Ten impenetrable particles of unequal masses

Point particles of masses 1, 1, 6, 6, 1, 1, 1, 1, 3 and 6 keep that order in a hard box of length 1. H = −Σ(1/mᵢ)∂ᵢ², and ψ vanishes at every contact, so this is a billiard in a 10-simplex. Bound its ground energy E, in units of π².

Bounds are rounded outwards (lower ones down, upper ones up). Percentages come from the printed bounds.

Equal masses m are free fermions with E = 385/m, and adding mass lowers E, so 385/6 ≤ E ≤ 385.

Let s₀, …, s₁₀ be the gaps. Their product φ is positive, and its local energy Hφ/φ, whose minimum is a lower bound (Barta), is 2/(s₀s₁) + 2/(s₁s₂) + 1/(3s₂s₃) + 1/(3s₃s₄) + 2/(s₄s₅) + 2/(s₅s₆) + 2/(s₆s₇) + 2/(s₇s₈) + 2/(3s₈s₉) + 1/(3s₉s₁₀). Apply AM–GM with the weights (8, 7, 3, 3, 7, 6, 6, 7, 4, 4)/55. The resulting monomial is least at s = (8, 15, 10, 6, 10, 13, 12, 13, 11, 8, 4)/110, so π²E ≥ 8×55³/(4⁴·6¹⁸·7²¹·8²⁴·10²⁰·11¹¹·12¹⁶·13²⁶·15¹⁵·18⁶·24⁴)^(1/55), or E ≥ 139.3.

Dropping the kinetic energy of every (k + 1)-th particle turns it into a wall that may stand anywhere. A block between walls costs e/length², and by Hölder the blocks together cost at least (Σ∛e)³. Unequal blocks are triangles and tetrahedra, certified by finite elements. Their e and all cube roots are rounded down.

k | frozen particles | blocks' masses and e | cost
1 | 1, 3, 5, 7, 9 | (1) 1; (6) 1/6; (1) 1; (1) 1; (6) 1/6 | (1 + 0.550 + 1 + 1 + 0.550)³ ≥ 68.92
1 | 2, 4, 6, 8, 10 | (1) 1; (6) 1/6; (1) 1; (1) 1; (3) 1/3 | (1 + 0.550 + 1 + 1 + 0.693)³ ≥ 76.38
2 | 1, 4, 7, 10 | (1, 6) 2.475; (1, 1) 5; (1, 3) 3.111 | (1.352 + 1.709 + 1.459)³ ≥ 92.34
2 | 2, 5, 8 | (1) 1; (6, 6) 5/6; (1, 1) 5; (3, 6) 1.214 | (1 + 0.941 + 1.709 + 1.066)³ ≥ 104.8
2 | 3, 6, 9 | (1, 1) 5; (6, 1) 2.475; (1, 1) 5; (6) 1/6 | (1.709 + 1.352 + 1.709 + 0.550)³ ≥ 150.5
3 | 1, 5, 9 | (1, 6, 6) 5.220; (1, 1, 1) 14; (6) 1/6 | (1.734 + 2.410 + 0.550)³ ≥ 103.4
3 | 2, 6, 10 | (1) 1; (6, 6, 1) 5.220; (1, 1, 3) 10.12 | (1 + 1.734 + 2.163)³ ≥ 117.4
3 | 3, 7 | (1, 1) 5; (6, 1, 1) 8.718; (1, 3, 6) 6.090 | (1.709 + 2.058 + 1.826)³ ≥ 174.9
3 | 4, 8 | (1, 1, 6) 8.718; (1, 1, 1) 14; (3, 6) 1.214 | (2.058 + 2.410 + 1.066)³ ≥ 169.4

Each particle moves in k of its k + 1 rows, so E ≥ 68.92 + 76.38 ≥ 145.3, E ≥ (92.34 + 104.8 + 150.5)/2 ≥ 173.8 and E ≥ (103.4 + 117.4 + 174.9 + 169.4)/3 ≥ 188.3. From above, try Πsᵃ, with a power a for each gap.

gap | adjacent Σ1/m | a | Σ(1/m)/(2a − 1) | mean s
s₀ | 1 | 3/2 | 1/2 | 4/43.5 = 0.092
s₁ | 1 + 1 = 2 | 7/4 | 4/5 | 4.5/43.5 = 0.103
s₂ | 1 + 1/6 = 7/6 | 3/2 | 7/12 | 4/43.5 = 0.092
s₃ | 1/6 + 1/6 = 1/3 | 1 | 1/3 | 3/43.5 = 0.069
s₄ | 1/6 + 1 = 7/6 | 3/2 | 7/12 | 4/43.5 = 0.092
s₅ | 1 + 1 = 2 | 7/4 | 4/5 | 4.5/43.5 = 0.103
s₆ | 1 + 1 = 2 | 7/4 | 4/5 | 4.5/43.5 = 0.103
s₇ | 1 + 1 = 2 | 7/4 | 4/5 | 4.5/43.5 = 0.103
s₈ | 1 + 1/3 = 4/3 | 3/2 | 2/3 | 4/43.5 = 0.092
s₉ | 1/3 + 1/6 = 1/2 | 5/4 | 1/3 | 3.5/43.5 = 0.080
s₁₀ | 1/6 | 1 | 1/6 | 3/43.5 = 0.069

With Σ(2a + 1) = 43.5 and the fourth column's sum, Dirichlet's integral gives π²E ≤ 42.5×41.5×(191/30)/4. A polynomial factor improves on it:

degree | terms | E ≤ | excess over 188.3 | time
0 | 1 | 284.5 | 51% | 8 ms
1 | 11 | 275.0 | 46% | 10 ms
2 | 66 | 257.7 | 37% | 20 ms
3 | 286 | 250.2 | 33% | 0.2 s

So 188.3 ≤ E ≤ 250.2, where the lower bound is that of k = 3. The last trial state has the mean gaps (0.087, 0.109, 0.092, 0.063, 0.093, 0.111, 0.112, 0.111, 0.097, 0.072, 0.053).